The order of the low levels of H₅³⁺ (centred square, R = 1.25 bohr)

Two electrons move in the continuum around fixed nuclei: H(2), H(3), H(4) and H(5) go round a square, at a distance R from H(1) at its centre, where R = 1.25. In atomic units Ĥ = h₁ + h₂ + 1/r₁₂, with h = −∇²/2 − 1/r_H(1) − 1/r_H(2) − 1/r_H(3) − 1/r_H(4) − 1/r_H(5). Energies omit the nuclear repulsion, 4·1/1.25 + 4·1/1.7678 + 2·1/2.5 ≈ 6.263. The point group is D4h, with H(1) at (0, 0, 0) and H(2) at (1.25, 0, 0) and the others placed by symmetry. Levels are numbered 1¹A₁g, 2¹A₁g, … in each sector. How much of their order can be proved?

Bounds are rounded outwards (lower ones down, upper ones up). Gaps come from the printed numbers.

The states of h below −0.65 are counted by the eigenvalues above 1 of its Birman–Schwinger kernel. Expanding that in 1425 Sturmians, with a bound on the rest, shows that eigenvalue number 29 is at most 0.967, so there are only 28: 5×a₁g + 5×eu + 3×a₂u + 2×b₁g + 2×b₂g + 2×eg + b₂u + b₁u. Gaussian orbitals |i⟩ approximate those, and a₂u + 2×a₁g + b₁g + 2×eu + b₂g + eg more allow for correlation. Bounds on their residuals prove h ≥ Σ eᵢ|i⟩⟨i| − 0.65(1 − P), where P projects on all 39. These are the main ones used below, with their radius about the centre of charge, their mean inverse distance from each kind of centre (which shows where they sit) and their e:

orbital | √⟨r²⟩ | ⟨1/r_H(1)⟩ | ⟨1/r_H(2)⟩ | e
1a₁g | 1.10 | 1.36 | 0.80 | −3.490
1eu | 1.59 | 0.77 | 0.76 | −2.422
1a₂u | 1.82 | 0.70 | 0.55 | −1.888
1b₁g | 1.98 | 0.60 | 0.70 | −1.677
2a₁g | 2.3 | 0.82 | 0.53 | −1.673
1b₂g | 2.4 | 0.49 | 0.49 | −1.346
3a₁g | 2.6 | 0.47 | 0.44 | −1.236
1eg | 2.6 | 0.46 | 0.43 | −1.231
2eu | 3.4 | 0.40 | 0.38 | −1.137

Without repulsion a configuration has its bare energy, the sum of its e. A state with an electron outside P is only known to lie above −3.490 − 0.65 = −4.140, a ceiling on every bound from these orbitals. Bazley's projection restores part of the repulsion: by Cauchy–Schwarz, 1/r₁₂ is at least the operator that is (Q r₁₂ Q)⁻¹ on a set Q of configurations and 0 elsewhere, so that replacement lowers every level. Here Q holds all 1521 products, and the true Ĥ in the same space gives upper bounds (17 s). Each gap is relative to the level's distance below the one-electron ion at −3.489.

level | leading configuration (uncertified) | its bare energy | lower | upper | gap
1¹A₁g | (1a₁g)² 96% | −3.490 − 3.490 = −6.980 | −6.177 | −6.143 | 1.3%
1³Eu | 1a₁g 1eu 98% | −3.490 − 2.422 = −5.912 | −5.377 | −5.368 | 0.48%
1¹Eu | 1a₁g 1eu 95% | −3.490 − 2.422 = −5.912 | −5.181 | −5.146 | 2.1%
1³A₂u | 1a₁g 1a₂u 97% | −3.490 − 1.888 = −5.378 | −4.864 | −4.854 | 0.73%
1¹A₂u | 1a₁g 1a₂u 93% | −3.490 − 1.888 = −5.378 | −4.774 | −4.749 | 2.0%
1³A₁g | 1a₁g 2a₁g 96% | −3.490 − 1.673 = −5.163 | −4.708 | −4.699 | 0.74%
1¹B₁g | 1a₁g 1b₁g 83% | −3.490 − 1.677 = −5.167 | −4.671 | −4.658 | 1.1%
1³B₁g | 1a₁g 1b₁g 97% | −3.490 − 1.677 = −5.167 | −4.662 | −4.648 | 1.2%
2¹A₁g | 1a₁g 2a₁g 85% | −3.490 − 1.673 = −5.163 | −4.616 | −4.583 | 3.0%
1¹B₂g | 1a₁g 1b₂g 67% | −3.490 − 1.346 = −4.836 | −4.446 | −4.440 | 0.63%
1³B₂g | 1a₁g 1b₂g 95% | −3.490 − 1.346 = −4.836 | −4.410 | −4.400 | 1.1%
3¹A₁g | 1a₁g 3a₁g 81% | −3.490 − 1.236 = −4.726 | −4.339 | −4.325 | 1.7%
1³A₂g | (1eu)² 98% | −2.422 − 2.422 = −4.844 | −4.334 | −4.326 | 0.96%
2³A₁g | 1a₁g 3a₁g 93% | −3.490 − 1.236 = −4.726 | −4.328 | −4.315 | 1.6%
1³Eg | 1a₁g 1eg 94% | −3.490 − 1.231 = −4.721 | −4.326 | −4.313 | 1.6%
1¹Eg | 1a₁g 1eg 92% | −3.490 − 1.231 = −4.721 | −4.325 | −4.311 | 1.7%
2³Eu | 1a₁g 2eu 94% | −3.490 − 1.137 = −4.627 | −4.297 | −4.290 | 0.87%
2¹Eu | 1a₁g 2eu 89% | −3.490 − 1.137 = −4.627 | −4.275 | −4.261 | 1.8%
2¹B₂g | (1eu)² 63% | −2.422 − 2.422 = −4.844 | −4.263 | −4.237 | 3.5%

The same calculation puts every other level at −4.224 or above, so exactly 7·1 + 3·2 + 6·3 + 3·6 = 49 states lie lower, counting each level's spin and spatial degeneracy. The proved order is 1¹A₁g < 1³Eu < 1¹Eu < 1³A₂u < 1¹A₂u < 1³A₁g < {1¹B₁g, 1³B₁g} < 2¹A₁g < 1¹B₂g < 1³B₂g < {3¹A₁g, 1³A₂g, 2³A₁g, 1³Eg, 1¹Eg} < 2³Eu < {2¹Eu, 2¹B₂g}, with chains of overlapping enclosures in braces. Within braces, 1³A₂g lies below 1¹Eg. Repulsion puts 2³Eu below 2¹B₂g, although 1a₁g 2eu starts 0.217 above (1eu)².

Separate Temple–Lehmann bounds with correlated Gaussians narrow 1¹A₁g to [−6.14707472, −6.14706765], 1³Eu to [−5.36948165, −5.36947190], 1¹Eu to [−5.1513576, −5.1513378] and 2¹A₁g to [−4.58944, −4.58867].

Where one configuration makes up at least half of both a triplet and a singlet of the same symmetry, the best of these enclosures test Hund's rule. The means are those of the pure configuration in each spin:

configuration | levels | ⟨r₁₂⟩ | ⟨1/r₁₂⟩ | singlet − triplet | lower level
1a₁g 1eu | 1³Eu, 1¹Eu | 2.04, 1.54 | 0.563, 0.844 | [0.21811430, 0.21814385] | triplet
1a₁g 1a₂u | 1³A₂u, 1¹A₂u | 2.12, 1.83 | 0.548, 0.704 | [0.080, 0.115] | triplet
1a₁g 2a₁g | 1³A₁g, 2¹A₁g | 2.37, 2.26 | 0.492, 0.670 | [0.10956, 0.11933] | triplet
1a₁g 1b₁g | 1³B₁g, 1¹B₁g | 2.13, 2.08 | 0.540, 0.632 | [−0.023, 0.004] | undecided
1a₁g 1b₂g | 1³B₂g, 1¹B₂g | 2.51, 2.48 | 0.465, 0.506 | [−0.046, −0.030] | singlet
1a₁g 3a₁g | 2³A₁g, 3¹A₁g | 2.67, 2.66 | 0.436, 0.462 | [−0.024, 0.003] | undecided
1a₁g 1eg | 1³Eg, 1¹Eg | 2.67, 2.65 | 0.436, 0.462 | [−0.012, 0.015] | undecided
1a₁g 2eu | 2³Eu, 2¹Eu | 3.34, 3.31 | 0.357, 0.400 | [0.015, 0.036] | triplet